Three spin-½ fermions in a row of four wells, in one dimension

Three spin-½ fermions (ħ = m = 1) move in the continuum on the whole line, in the potential v(x) = −4 exp(−(x + 3)²) − 5 exp(−(x + 1)²) − 4.5 exp(−(x − 1)²) − 4.5 exp(−(x − 3)²). They have the Gaussian repulsion w(r) = 4 exp(−r²). E is the lowest doublet, and E′ the lowest quartet.

Bounds, including those on v and orbital energies, are rounded outwards (lower ones down, upper ones up). Gaps come from the printed numbers.

Cutting the line at ±7 with Neumann conditions can only lower E, and v ≥ −0.001 outside. With one, two or three particles out there, their repulsion dropped and the rest bounded as below, the energy is at least −7.851 − 0.001 = −7.852, −4.180 − 2 × 0.001 = −4.182 or −3 × 0.001 = −0.003. So a lower bound for |x| < 7 holds on the whole line, up to −7.852.

Inside the cuts, orbitals 1 to 4 have energies of at least −4.180, −3.782, −3.330, −3.020. Dropping w gives E ≥ −2 × 4.180 − 3.782 = −12.142.

A preliminary trial state gives E ≤ −10.78. Bazley's inequality w ≥ P[P(w + c)⁻¹P]⁻¹P − c holds for any projection P and shift c > 0. If P keeps the orbital products with energy under the cutoff −10.78 + 3c, all others stay at or above −10.78, and a finite matrix gives the bound. Projected singly, the pairs in the orbitals (1,1,2), even or odd under exchange, would trade means for harmonic means:
pair | number | ⟨w⟩ | 1/⟨1/(w + 0.2)⟩ − 0.2
(1,1) even | 1 | 1.968 | 0.565
(1,2) odd | 1.5 | 0.723 − 0.512 ≈ 0.211 | 0.053
(1,2) even | 0.5 | 0.723 + 0.512 ≈ 1.235 | 0.197
First order is about −12.142 + 1.968 + 1.5 × 0.211 + 0.5 × 1.235 ≈ −9.240. The cutoff −10.18 keeps 16 doublets and gives −11.049. The best trial state's main configurations in the first eight orbitals have these uncertified weights.
orbitals | energy | in that matrix's lowest state | in the best trial state
(1,1,2) | −2 × 4.180 − 3.782 = −12.142 | 0.0002 | 0.2936
(1,2,4) | −4.180 − 3.782 − 3.020 = −10.982 | 0.1070 | 0.1711
(1,1,3) | −2 × 4.180 − 3.330 = −11.690 | 0.0807 | 0.1187
(1,3,4) | −4.180 − 3.330 − 3.020 = −10.530 | 0.0021 | 0.0952
(1,1,4) | −2 × 4.180 − 3.020 = −11.380 | 0.0017 | 0.0647
(2,2,3) | −2 × 3.782 − 3.330 = −10.894 | 0.0226 | 0.0540
(1,2,2) | −4.180 − 2 × 3.782 = −11.744 | 0.3560 | 0.0478
all others | – | 0.4297 | 0.1549

Rayleigh–Ritz with walls at ±7 gives upper bounds, and gaps are relative to w's effect, 1.35.
c | cutoff | Neumann states | lower | upper | gap | time
0.2 | −10.18 | 16 | −11.05 | −10.60 | 33% | 30 ms
0.7 | −8.68 | 42 | −10.829 | −10.757 | 5.3% | 50 ms
1.5 | −6.28 | 150 | −10.795 | −10.784 | 0.81% | 80 ms
3 | −1.78 | 631 | −10.7892 | −10.7872 | 0.15% | 0.28 s
So −10.7892 ≤ E ≤ −10.7872. Removing particles in turn (the least spin is lowest, by Lieb–Mattis) leaves two particles in [−7.85087, −7.85086], costing 2.93633 to 2.93834, then one particle in [−4.17955, −4.17954], costing 3.67131 to 3.67133.

The same method encloses the other state.
state | bound without w (inside the cuts) | main orbitals and weight | lower | upper | minus E
lowest quartet | −11.292 | (1,2,3), 83% | −10.731825 | −10.731798 | [0.055375, 0.057402]

Other repulsions give:
w | E | E′ − E
0.4 exp(−r²) | [−11.87020, −11.87006] | [0.65697, 0.65723]
exp(−r²) | [−11.53752, −11.53721] | [0.42917, 0.42997]
2 exp(−r²) | [−11.16418, −11.16378] | [0.20543, 0.20681]
6 exp(−r²) | [−10.5954, −10.5916] | [0.01662, 0.02118]